Classical Heisenberg spins on the maple-leaf lattice, with J₁, J₁′, J₁″, J₂′ and J₃

The infinite maple-leaf lattice consists of the integer points (x, y) with x + 3y not divisible by 7, with metric R² = x² + xy + y². Each site has a classical unit vector S in three dimensions, and H = Σ J Sᵢ·Sⱼ, counting each pair once, with couplings labelled by symmetry class.

class | R² | example | pairs per site
1 | 1 | (1,0) to (2,0) | 1
1′ | 1 | (1,0) to (0,1) | 1
1″ | 1 | (0,1) to (1,1) | 1/2
2′ | 3 | (2,0) to (0,1) | 1
3 | 4 | (1,0) to (3,0) | 1

Bound the ground-state energy per site, E₀, for (J₁, J₁′, J₁″, J₂′, J₃) = (20, 7, 13, −12, 11), (−5, −5, −4, 3, 2), (6, 6, −1, 1, 7) and (−12, 4, −3, 4, −3).

Decimal bounds are rounded outwards (lower ones down, upper ones up). The field that saturates the spins is rounded up, and gaps come from the printed bounds.

The Luttinger–Tisza method relaxes |S| = 1 on every site to ⟨|S|²⟩ = 1 on average. The energy is then a quadratic form in Fourier modes, so E₀ ≥ min λ(k), where λ is the lowest eigenvalue of Λ = ½ Σ J e^(ik·r), summed over the separations r from one sublattice to another. Here k·r = ux + vy, and the sublattices are those of (0,1), (0,2), (2,0), (2,1), (1,0) and (1,1). The nonzero upper entries are
Λ₁₂ = Λ₅₆ = (1/2)J₁ e^(iv)
Λ₁₃ = Λ₄₆ = (1/2)J₁′ e^(−iu) + (1/2)J₂′ e^(i(2u−v)) + (1/2)J₃ e^(2iv)
Λ₁₄ = Λ₃₆ = (1/2)J₁ e^(i(−u+v))
Λ₁₅ = Λ₂₆ = (1/2)J₁′ e^(i(u−v)) + (1/2)J₂′ e^(i(−u+2v)) + (1/2)J₃ e^(−2iu)
Λ₁₆ = (1/2)J₁″ e^(iu)
Λ₂₃ = Λ₄₅ = (1/2)J₁′ e^(iv) + (1/2)J₂′ e^(i(−u−v)) + (1/2)J₃ e^(i(2u−2v))
Λ₂₄ = Λ₃₅ = (1/2)J₁ e^(−iu)
Λ₂₅ = (1/2)J₁″ e^(i(−u+v))
Λ₃₄ = (1/2)J₁″ e^(iv)

Symmetric points of the zone, with some exact eigenvalues, are:
k₁ = (0°, 0°): (2J₁ − 2J₁′ − J₁″ − 2J₂′ − 2J₃)/2, (J₁″ − J₁ − J₁′ − J₂′ − J₃)/2 (×2), (J₁′ + J₂′ + J₃ − J₁ − J₁″)/2 (×2), (2J₁ + 2J₁′ + J₁″ + 2J₂′ + 2J₃)/2
k₂ = (51.4°, −25.7°)
k₃ = (85.7°, 17.1°)

For (20, 7, 13, −12, 11), in terms of each class's mean C = ⟨Sᵢ·Sⱼ⟩, the energy per site is E = 20C₁ + 7C₁′ + (13/2)C₁″ − 12C₂′ + 11C₃ ≥ −113/2. A squared sum of the spins a, b, c, … of a cluster is never negative, and averaging it over the cluster's symmetry images constrains these means. Brackets give the classes of its pairs. Elaborate squares can do better than simple ones, but are listed only where they match the best bound from λ.
On the equilateral triangle a (1,0), b (2,0), c (1,1) [all pairs in class 1], ⟨|a + b + c|²⟩ = 3 + 6C₁, so L₁ = 1 + 2C₁ ≥ 0.
On the straight row a (1,0), b (2,0), c (3,0) [ab in class 1; bc in 1′; ac in 3], L₂ = ⟨|a + b + c|²⟩ = 3 + 2C₁ + 2C₁′ + 2C₃ ≥ 0.
On (2,0), (0,1), (1,1) [ac in 1; bc in 1″; ab in 2′], ⟨|2b + c − a|²⟩ = 6 − 2C₁ + 4C₁″ − 4C₂′, so L₃ = 3 − C₁ + 2C₁″ − 2C₂′ ≥ 0.
On (2,0), (0,1), (0,2) [bc in 1; ab in 2′; ac in 3], ⟨|2a − b + c|²⟩ = 6 − 2C₁ − 4C₂′ + 4C₃, so L₄ = 3 − C₁ − 2C₂′ + 2C₃ ≥ 0. So E + 295/8 = (73/8)L₁ + (7/2)L₂ + (13/4)L₃ + 2L₄ + (3/2)(1 − C₂′) ≥ 0.
In floating point, λ = −27/2, −29.6351, −35.8988 at the symmetric points. The least found is −35.8988, at k₃. A grid of N steps along each reciprocal period misses at most B(2π/N)²/8, where B sums bounds on Λ's second derivatives in those phases. With B = 1063/49, the grids N = 8, 64, 8192 (refined only where needed, in interval arithmetic) have the least λ = −35.3642, −35.8903, −35.8988, and so prove E₀ ≥ −37.1, −35.917, −35.8989, in 0.3 s.
Coplanar spins at azimuth k·r + φ on the site at r (one φ for each sublattice), with k = (85.7°, 17.1°), φ = (0°, 102.9°, −174.8°, −51.4°, 30.9°, 133.7°), all at polar angle 90° (as whenever none is given), have C = (−0.500000, −0.163900, −0.772364, 0.936263, −0.772364) and E ≤ −35.8988. So −35.8989 ≤ E₀ ≤ −35.8988. Relative to the size of the upper bound, the gaps were 57% (bonds), 2.7% (squares) and 0.00028% (Luttinger–Tisza, all from the grid and rounding). The lower bound used only ⟨|S|²⟩ = 1, so it holds for every mode. The uniform mode has eigenvalue 65/2, so at magnetization M, E ≥ −35.8989 + 68.3989M², and a field h ≥ 136.80, which adds −hM, saturates the spins.

For (−5, −5, −4, 3, 2), E = −5C₁ − 5C₁′ − 2C₁″ + 3C₂′ + 2C₃ ≥ −17.
On the rhombus a (1,0), b (2,0), c (0,1), d (1,1) [ab, ad, bd in 1; ac in 1′; cd in 1″; bc in 2′], ⟨|a − b − c + d|²⟩ = 4 − 2C₁ − 2C₁′ − 2C₁″ + 2C₂′, so L₅ = 2 − C₁ − C₁′ − C₁″ + C₂′ ≥ 0.
On (1,0), (2,0), (0,1) [ab in 1; ac in 1′; bc in 2′], L₆ = ⟨|b + c − a|²⟩ = 3 − 2C₁ − 2C₁′ + 2C₂′ ≥ 0.
On the sites of L₂, L₇ = ⟨|a − b + c|²⟩ = 3 − 2C₁ − 2C₁′ + 2C₃ ≥ 0. So E + 17/2 = 2L₅ + (1/2)L₆ + L₇ ≥ 0.
Here λ = −7, −7.7630, −7.4397 at the symmetric points. The least found is −7.7637, at k = (49.3°, −22.2°). With B = 6, the grids N = 8, 64, 8192 have the least λ = −7.7630, −7.7636, −7.76368, and so prove E₀ ≥ −8.23, −7.7709, −7.7637, in 0.3 s. The eigenvector there would need |S|² = (1.792, 1.115, 0.093, 0.093, 1.115, 1.792) on the sublattices.
Coplanar spins with k = (45.4°, −14.1°), φ = (0°, 3.1°, −10.3°, 1.8°, −11.6°, −8.5°) have C = (0.73393, 0.70699, 0.69045, 0.23809, 0.09965) and E ≤ −7.6719. Noncoplanar spins, optimized in the 36-site cell with periods (2,4), (7,−7) (directions not listed), have C = (0.63076, 0.57639, 0.53773, −0.04454, −0.22426) and E ≤ −7.6933. So −7.7637 ≤ E₀ ≤ −7.6933. The gaps were 121% (bonds), 10% (squares) and 0.92% (Luttinger–Tisza).

For (6, 6, −1, 1, 7), E = 6C₁ + 6C₁′ − (1/2)C₁″ + C₂′ + 7C₃ ≥ −41/2.
On the sites of L₄, L₈ = ⟨|a + b + c|²⟩ = 3 + 2C₁ + 2C₂′ + 2C₃ ≥ 0.
On the sites of L₅, L₉ = ⟨|a + b + 2c − d|²⟩ = 7 − 2C₁ + 4C₁′ − 4C₁″ + 4C₂′ ≥ 0. So E + 109/10 = (14/5)L₂ + (3/10)L₈ + (1/10)L₉ + (1/10)(1 − C₁″) + (4/5)(1 + C₃) ≥ 0.
Here λ = −21/2, −9.0590, −8.2678 at the symmetric points. The least found is −21/2, at k₁. With B = 480/49, the grids N = 8, 64, 8192 each have the least λ = −21/2, and so prove E₀ ≥ −11.26, −10.512, −10.5001, in 0.1 s.
Coplanar spins with k = (0°, 0°), φ = (0°, −120°, 120°, 120°, −120°, 0°) have C = (−1/2, −1/2, 1, −1/2, −1/2) and E = −21/2. So −10.5001 ≤ E₀ ≤ −21/2. The gaps were 95% (bonds), 3.8% (squares) and 0.00095% (Luttinger–Tisza, all from the grid and rounding).

For (−12, 4, −3, 4, −3), E = −12C₁ + 4C₁′ − (3/2)C₁″ + 4C₂′ − 3C₃ ≥ −49/2.
On the sites of L₄, ⟨|a + 2b − c|²⟩ = 6 − 4C₁ + 4C₂′ − 2C₃, so L₁₀ = 3 − 2C₁ + 2C₂′ − C₃ ≥ 0.
On the sites of L₃, ⟨|2a + b − c|²⟩ = 6 − 4C₁ − 2C₁″ + 4C₂′, so L₁₁ = 3 − 2C₁ − C₁″ + 2C₂′ ≥ 0.
On the sites of L₂, ⟨|3b + c − 2a|²⟩ = 14 − 12C₁ + 6C₁′ − 4C₃, so L₁₂ = 7 − 6C₁ + 3C₁′ − 2C₃ ≥ 0. So E + 31/2 = (1/3)L₁₀ + (5/3)L₁₁ + (4/3)L₁₂ + (1/6)(1 + C₁″) ≥ 0.
Here λ = −31/2, −13.4026, −12.2195 at the symmetric points. The least found is −31/2, at k₁.
Collinear spins with k = (0°, 0°), φ = (0°, 0°, 180°, 0°, 180°, 180°) have C = (1, −1, −1, −1, −1) and E = −31/2. So E₀ = −31/2. The gaps were 58% (bonds) and 0 (squares).